Forces and potentials from energy bounds for ¹A₁ and ³A₁ in HeH₄⁴⁺ (trigonal bipyramid, R = 1 bohr)

Two electrons move in the continuum around fixed nuclei: He and H(1) are the poles of a trigonal bipyramid with every edge R, and H(2), H(3) and H(4) go round its equator, where R = 1. In atomic units Ĥ = h₁ + h₂ + 1/r₁₂, with h = −∇²/2 − 2/r_He − 1/r_H(1) − 1/r_H(2) − 1/r_H(3) − 1/r_H(4). Energies omit the nuclear repulsion, 6·1/1 + 3·2/1 + 2/1.633 ≈ 13.225. The point group is C3v, with He at (0, 0, 0.68), H(1) at (0, 0, −0.95) and H(2) at (0.58, 0, −0.14) and the others placed by symmetry. In each of the sectors ¹A₁ (totally symmetric) and ³A₁, the levels are E₀ ≤ E₁ ≤ …, with each multiplet counted once. What does an enclosure of E₀ prove about the exact state?

Bounds are rounded outwards (lower ones and ρ down, upper ones up), and the factor 2λ + 2c − s is rounded up. Relative widths come from the printed numbers.

Certified lower bounds on the levels of h include −6.075 (1a₁), −4.189 (2a₁), −2.524 (3a₁) and −2.268 (4a₁). Their sums bound the levels of Ĥ, as the repulsion is positive. Bazley's projection, 1/r₁₂ ≥ (Q r₁₂ Q)⁻¹ with Q spanned by the pairs of 39 orbitals, restores part of it:

sector | some low configurations without repulsion | Bazley's E₀ ≥ | Bazley's E₁ ≥
¹A₁ | (1a₁)² −12.150, 1a₁ 2a₁ −10.264, 1a₁ 3a₁ −8.599 | −11.005 | −9.160
³A₁ | 1a₁ 2a₁ −10.264, 1a₁ 3a₁ −8.599, 1a₁ 4a₁ −8.343 | −9.510 | −8.015

A normalized ψ of K correlated Gaussians has λ = ⟨Ĥ⟩ and r = (Ĥ − λ)ψ. Even with half its kinetic energy, h is certified to stay above −8.1. So with T the electrons' kinetic energy and any s > 0, Ĥ + c ≥ (T + s)/2 for c = 16.2 + s/2. Given ρ ≤ E₁ and μ ≥ ⟨r|(Ĥ + c)⁻¹|r⟩, the weighted Temple inequality bounds λ − E₀ by ε = μ(ρ + c)/(ρ − λ). Where Bazley's bound on E₀ is closer, ε is the distance to that. The part χ of ψ orthogonal to the exact state lies above ρ and has ⟨χ|Ĥ − E₀|χ⟩ ≤ ε, so ‖χ‖² ≤ b = ε/(ρ − λ) and ⟨χ|T|χ⟩ ≤ τ = 2ε + (2λ + 2c − s)b. By hydrogen's inequality ⟨χ|1/r|χ⟩ ≤ ‖χ‖‖∇χ‖, its 1/r₁₂ is at most √(bτ), and its Σ1/r over both electrons twice that. For an operator A ≥ 0, √⟨A⟩ obeys the triangle inequality, so the exact mean lies between the two values (√⟨ψ|A|ψ⟩ ± √⟨χ|A|χ⟩)², once the larger is divided by 1 − b. Each step is rounded outwards, with μ covering the rounding of λ, and each ± has one more unit in its last digit for the rounding of the root before it.

¹A₁ has ρ = −9.16, s = 2 and c = 17.2. Some smaller bases give:

K | λ | μ | ε | b | τ | √(T in ψ) ± √τ | exact T
16 | −10.9473 | 0.00920 | 0.0414 | 0.0232 | 0.327 | 1.953 ± 0.573 | [1.9, 6.6]
32 | −10.95016 | 0.00173 | 0.00777 | 0.00435 | 0.0613 | 1.954 ± 0.249 | [2.9, 4.9]
64 | −10.950730 | 0.000220 | 0.000988 | 0.000552 | 0.00778 | 1.9538 ± 0.0884 | [3.47, 4.18]

At K = 128 (48 s), λ = −10.950799 and μ = 3.17×10⁻⁵. Rounding up, ε = 0.000143, b = 0.000143/1.790799 = 7.99×10⁻⁵, τ = 2·0.000143 + 10.50·7.99×10⁻⁵ = 0.00113 and √(bτ) = 0.000301.

A | mean in ψ | its root ± √(bound in χ) | exact mean | relative width
T | 3.81725 | 1.9538 ± 0.0338 | [3.68, 3.96] | 7.3%
1/r₁₂ | 1.11251 | 1.0548 ± 0.0175 | [1.075, 1.150] | 6.7%
Σ1/r_He | 3.20371 | 1.7899 ± 0.0247 | [3.11, 3.30] | 5.9%
Σ1/r_H(1) | 1.85589 | 1.3623 ± 0.0247 | [1.78, 1.93] | 8.1%
Σ1/r_H(2) | 2.53909 | 1.5935 ± 0.0247 | [2.46, 2.62] | 6.3%

³A₁ has ρ = −8.015, s = 5 and c = 18.7. Some smaller bases give:

K | λ | μ | ε | b | τ | √(T in ψ) ± √τ | exact T
16 | −9.491 | 0.0145 | 0.019 | 0.0129 | 0.212 | 2.181 ± 0.462 | [2.9, 7.1]
32 | −9.4974 | 0.00237 | 0.0126 | 0.00850 | 0.140 | 2.180 ± 0.376 | [3.2, 6.6]
64 | −9.49831 | 0.000296 | 0.00214 | 0.00145 | 0.0238 | 2.180 ± 0.156 | [4.0, 5.5]

At K = 128 (47 s), λ = −9.498422 and μ = 4.18×10⁻⁵. Rounding up, ε = 0.000302, b = 0.000302/1.483422 = 0.000204, τ = 2·0.000302 + 13.41·0.000204 = 0.00334 and √(bτ) = 0.000826.

A | mean in ψ | its root ± √(bound in χ) | exact mean | relative width
T | 4.75451 | 2.1805 ± 0.0579 | [4.50, 5.02] | 11%
1/r₁₂ | 0.74094 | 0.8608 ± 0.0289 | [0.692, 0.792] | 13%
Σ1/r_He | 3.05432 | 1.7477 ± 0.0408 | [2.91, 3.20] | 9.5%
Σ1/r_H(1) | 2.14889 | 1.4659 ± 0.0408 | [2.03, 2.28] | 12%
Σ1/r_H(2) | 2.24544 | 1.4985 ± 0.0408 | [2.12, 2.37] | 11%

The total energy E is E₀ ∈ [λ − ε, λ] plus the centres' own [13.2247, 13.2248]. The virial theorem gives the force on a uniform stretch, −R dE/dR = E + ⟨T⟩:

state | E | E + ⟨T⟩ | dE/dR | the frame tends to
¹A₁ | [2.2737, 2.2741] | [5.9537, 6.2341] | [−6.24, −5.95] | expand
³A₁ | [3.7259, 3.7264] | [8.2259, 8.7464] | [−8.75, −8.22] | expand

The exact means are ordered (with overlapping ones in braces) as follows.
T: ¹A₁ < ³A₁
1/r₁₂: ³A₁ < ¹A₁
Σ1/r_He: {³A₁, ¹A₁}
Σ1/r_H(1): ¹A₁ < ³A₁
Σ1/r_H(2): ³A₁ < ¹A₁